Testing the harmonic approximation for a cosh-type well on the line

(a) A particle on the line has H = −d²/dx² + V with V = cosh²x − 12 sech²x (ħ²/2m = 1). E₀ is its lowest energy. Let C be the estimate of E₀ from the harmonic approximation at the minimum of V. Prove or refute the claim E₀ ≥ C.
(b) As in (a), with V = 2 cosh²x − 12 sech²x.
(c) As in (a), with V = 9 cosh²x − 12 sech²x.

Bounds are rounded outwards (lower ones down, upper ones up), and in the proof C is rounded towards E₀. Gaps and percentages come from the rounded numbers as printed.

(a) The ground state has no node, so work among even states. Put y = sech²x ∈ (0, 1], so that y′ = −2y tanh x, tanh²x = 1 − y and V = 1/y − 12y.

V is least at x = 0, where V ≈ −11 + 13x², a 1-dimensional oscillator. So C = −11 + √13 > −7.395.

The state ψ = (sech x)^a has ⟨yⁿ⁺¹⟩/⟨yⁿ⟩ = 2(a + n)/(2a + 2n + 1), and kinetic energy a²/(2a + 1). So ⟨H⟩ = a²/(2a + 1) + (2a − 1)/(2(a − 1)) − 24a/(2a + 1), which has a minimum near a = 3.36, and a = 3 gives E₀ ≤ 9/7 + 5/4 − 72/7 = −31/4 = −7.75. That is less than C, so the claim is false.

A valid lower bound. For real W(x), integrating ‖ψ′ + Wψ‖² by parts gives H = A†A + U, with A = d/dx + W and U = V + W′ − W². As A†A ≥ 0, E₀ ≥ inf U, and a number lies under U if the difference can be written with no negative term. With W = (a + by) tanh x, U = 1/y − a² + (a² − 2ab + a − 2b − 12)y + (2ab − b² + 3b)y² + b²y³, and inf U is largest near a = 3.43 and b = −0.223. For W = (17/5 − y/5) tanh x,
  W′ = 19y/5 − 3y²/5 and W² = 289/25 − 323y/25 + 7y²/5 − y³/25
  U = 1/y − 289/25 + 118y/25 − 2y² + y³/25
  y(U + 39/5) = 1 − 94y/25 + 118y²/25 − 2y³ + y⁴/25 = (1 − y)[(4761/2500)(y − 50/69)² + y²(139/2500 − y/25)] ≥ 0
so E₀ ≥ −39/5 = −7.8.

So −7.800 ≤ E₀ ≤ −7.750, a gap of 1.5% of the zero-point energy (3.23). Numerically (uncertified) E₀ ≈ −7.7742. On the same scale the lower bound misses it by 0.80%, and the upper by 0.75%. C ≈ −7.3944 lies above the numerical E₀ by 12% of that scale.

(b) Put y = sech²x ∈ (0, 1], so that y′ = −2y tanh x, tanh²x = 1 − y and V = 2/y − 12y.

V is least at x = 0, where V ≈ −10 + 14x², a 1-dimensional oscillator. So C = −10 + √14 > −6.259.

The state ψ = (sech x)^a has ⟨yⁿ⁺¹⟩/⟨yⁿ⟩ = 2(a + n)/(2a + 2n + 1), and kinetic energy a²/(2a + 1). So ⟨H⟩ = a²/(2a + 1) + (2a − 1)/(a − 1) − 24a/(2a + 1), which has a minimum near a = 3.64, and a = 4 gives E₀ ≤ 16/9 + 7/3 − 32/3 = −59/9 < −6.555. That is less than C, so the claim is false.

A valid lower bound. With W = a tanh x, U = 2/y − a² + (a² + a − 12)y, and inf U is largest near a = 3.36. For W = (10/3) tanh x,
  W′ = 10y/3 and W² = 100/9 − 100y/9
  U = 2/y − 100/9 + 22y/9
  y(U + 3011/450) = 2 − 221y/50 + 22y²/9 = (22/9)(y − 9/10)² + (1/50)(1 − y) ≥ 0
so E₀ ≥ −3011/450 > −6.692.

So −6.692 ≤ E₀ ≤ −6.555, a gap of 4.0% of the zero-point energy (3.42). Numerically (uncertified) E₀ ≈ −6.5775. On the same scale the lower bound misses it by 3.3%, and the upper by 0.66%. C ≈ −6.2583 lies above the numerical E₀ by 9.3% of that scale.

(c) Put y = sech²x ∈ (0, 1], so that y′ = −2y tanh x, tanh²x = 1 − y and V = 9/y − 12y.

V is least at x = 0, where V ≈ −3 + 21x², a 1-dimensional oscillator. So C = −3 + √21 > 1.582.

The state ψ = (sech x)^a has ⟨yⁿ⁺¹⟩/⟨yⁿ⟩ = 2(a + n)/(2a + 2n + 1), and kinetic energy a²/(2a + 1). So ⟨H⟩ = a²/(2a + 1) + 9(2a − 1)/(2(a − 1)) − 24a/(2a + 1), which has a minimum near a = 4.93, and a = 5 gives E₀ ≤ 25/11 + 81/8 − 120/11 = 131/88 < 1.489. That is less than C, so the claim is false.

A valid lower bound. With W = (a + by) tanh x, U = 9/y − a² + (a² − 2ab + a − 2b − 12)y + (2ab − b² + 3b)y² + b²y³, and inf U is largest near a = 5.68 and b = −1.26. For W = (23/4 − 4y/3) tanh x,
  W′ = 101y/12 − 4y² and W² = 529/16 − 2323y/48 + 154y²/9 − 16y³/9
  U = 9/y − 529/16 + 717y/16 − 190y²/9 + 16y³/9
  y(U − 17/12) = 9 − 1655y/48 + 717y²/16 − 190y³/9 + 16y⁴/9 = (1 − y)[(y − 3/4)²(1775/144 − 16y/9) + (625/144)(y − 69/100)²] ≥ 0
so E₀ ≥ 17/12 > 1.416.

So 1.416 ≤ E₀ ≤ 1.489, a gap of 1.6% of the zero-point energy (4.47). Numerically (uncertified) E₀ ≈ 1.4736. On the same scale the lower bound misses it by 1.3%, and the upper by 0.34%. C ≈ 1.5826 lies above the numerical E₀ by 2.4% of that scale.